SU(2) electrons at fillings 1/5, 2/3 and 3/2 of a Landau level that is 90% n = 1 and 10% n = 0, with softened Coulomb repulsion

Electrons with two degenerate flavours on the infinite plane are confined to a Landau level that is 90% n = 1 and 10% n = 0, with ν particles per flux quantum. Lengths are in magnetic lengths ℓ, and energies in e²/ℓ. The Coulomb law is softened over a length 3. The pair potential is v(r) = 1/√(r² + 9), with transform v̂(k) = 2π exp(−3k)/k. The level's form factor is F = 1 − (9/20)x, with x = k². We bound ε, the least interaction energy per particle less the uniform mean field, over all flavour states, in this projected model.

Bounds are rounded outwards: lower ones and their terms down, and upper ones (the trial states' energies) up. Gaps and percentages come from the printed numbers.

The guiding centres Rⱼ have a structure factor s = ⟨|Σⱼ exp(ik·Rⱼ)|²⟩/N ≥ 0, averaged over angles and without the mean density's peak. Write x = k² and [f] = ∫s f exp(−x/2) dx. A particle has on average aₘ = 2ν − 2(−1)ᵐ + [Lₘ] ≥ 0 partners of relative angular momentum m, with Laguerre's Lₘ(x). Swapping a pair's flavours gives −(−1)ᵐ, so the SU(2) generators' structure factor, also nonnegative, has moments [Lₘ]′ = 3 − (3/2)aₘ for even m and −3 + (1/2)aₘ for odd m. Pairs of holes can't be negative in number either, so aₘ ≥ 12 − 12/ν for odd m and 4 − 4/ν for even m. With U = (1 − (9/20)x)² v̂/(4π), ε = ε₀ + [U]/2, where ε₀ = −½∫U exp(−x/2) dx = −0.135027, rounded down. Since s ≥ 0, any W ≤ U has [W] ≤ [U], and any Y ≥ 0 has [Y] ≥ 0. A certificate is a W whose moment the constraints bound from below. Interval arithmetic proves each inequality for all x > 0.

ν = 1/5.
W = 0.008802L₀ + 0.005863L₁ + 0.0036365L₂ + 0.0020925L₃ + 0.0010705L₄ + 0.00048L₅ + 0.000169L₆ + 0.00004L₇ = 0.0221535 − 0.0273895x + 0.024512x²/2 − 0.0159545x³/6 + 0.0074055x⁴/24 − 0.002334x⁵/120 + 0.000449x⁶/720 − 0.00004x⁷/5040 ≤ U
Y = 0.000002L₀ + 0.000001L₂ − 0.000001L₃ + 0.000001L₄ = 0.000003 − 0.000003x + 0.000004x²/2 − 0.000003x³/6 + 0.000001x⁴/24 ≥ 0

x | 0.5 | 1 | 1.5 | 1.9 | 5.1 | 6.6 | 11.5 | 15
U | 0.05091 | 0.00753 | 0.00109 | 0.00012 | 0.00042 | 0.00034 | 0.00010 | 0.00004
W | 0.01121 | 0.00465 | 0.00109 | −0.00031 | 0.00042 | −0.00010 | −0.00008 | −0.00707
Y | 2×10⁻⁶ | 2×10⁻⁶ | 2×10⁻⁶ | 2×10⁻⁶ | 2×10⁻⁶ | 0.00001 | 0.00020 | 0.00083

So [W] − [Y]′ = 0.01039 − 0.044307ν + 0.008805a₀ + 0.005863a₁ + 0.003638a₂ + 0.002093a₃ + 0.001072a₄ + 0.00048a₅ + 0.000169a₆ + 0.00004a₇, and ε ≥ −0.13503 + 0.00076 = −0.13427.

ν = 2/3. No short certificate was found that gains much.

ν = 3/2. No short certificate was found that gains much.

Upper bounds come from Hartree–Fock states with full flavours and one partly filled. Uniform occupation f of a flavour gives its particles fε₀.

State | ν = 1/5 | ν = 2/3 | ν = 3/2
uniform occupation | −0.0270 | −0.09001 | −0.11252
stripes | −0.1174 (period 6.4) | −0.12933 (period 5.8) | −0.13243 (period 5.6)
triangular Wigner crystal | −0.1287 | −0.13207 (of holes) | −0.13308
triangular crystal of 2-particle bubbles | −0.1215 | −0.13178 (of holes) | −0.13320
triangular crystal of 3-particle bubbles | – | −0.12981 (of holes) | −0.13310

Optimized lower bounds follow, first from the pair constraints up to a given m, and last with one group of them left out.

Constraints | ν = 1/5 | ν = 2/3 | ν = 3/2 | Time
s ≥ 0 alone | −0.1351 | −0.13503 | −0.13503 | –
m ≤ 1 | −0.1351 | −0.13503 | −0.13503 | 0.04 s
m ≤ 3 | −0.1348 | −0.13503 | −0.13503 | 0.07 s
m ≤ 5 | −0.1344 | −0.13503 | −0.13503 | 0.09 s
m ≤ 7 | −0.1343 | −0.13503 | −0.13503 | 0.1 s
m ≤ 11 | −0.1343 | −0.13503 | −0.13503 | 0.2 s
m ≤ 15 | −0.1343 | −0.13503 | −0.13503 | 0.3 s
m ≤ 19 | −0.1343 | −0.13503 | −0.13503 | 0.3 s
m ≤ 19 without aₘ ≥ 0 | −0.1351 | −0.13503 | −0.13503 | –
m ≤ 19 without the flavour channel | −0.1343 | −0.13503 | −0.13503 | –
m ≤ 19 without hole pairs | – | – | −0.13503 | –

With gaps relative to the best trial energy:
At ν = 1/5, −0.13427 ≤ ε ≤ −0.1287 (4.3%); at maximal polarization, the pair constraints of the one partly filled flavour give ε ≥ −0.1342.
At ν = 2/3, −0.13503 ≤ ε ≤ −0.13207 (2.2%); at maximal polarization, the pair constraints of the one partly filled flavour give ε ≥ −0.13502.
At ν = 3/2, −0.13503 ≤ ε ≤ −0.13320 (1.4%); at maximal polarization, the pair constraints of the one partly filled flavour give no better bound.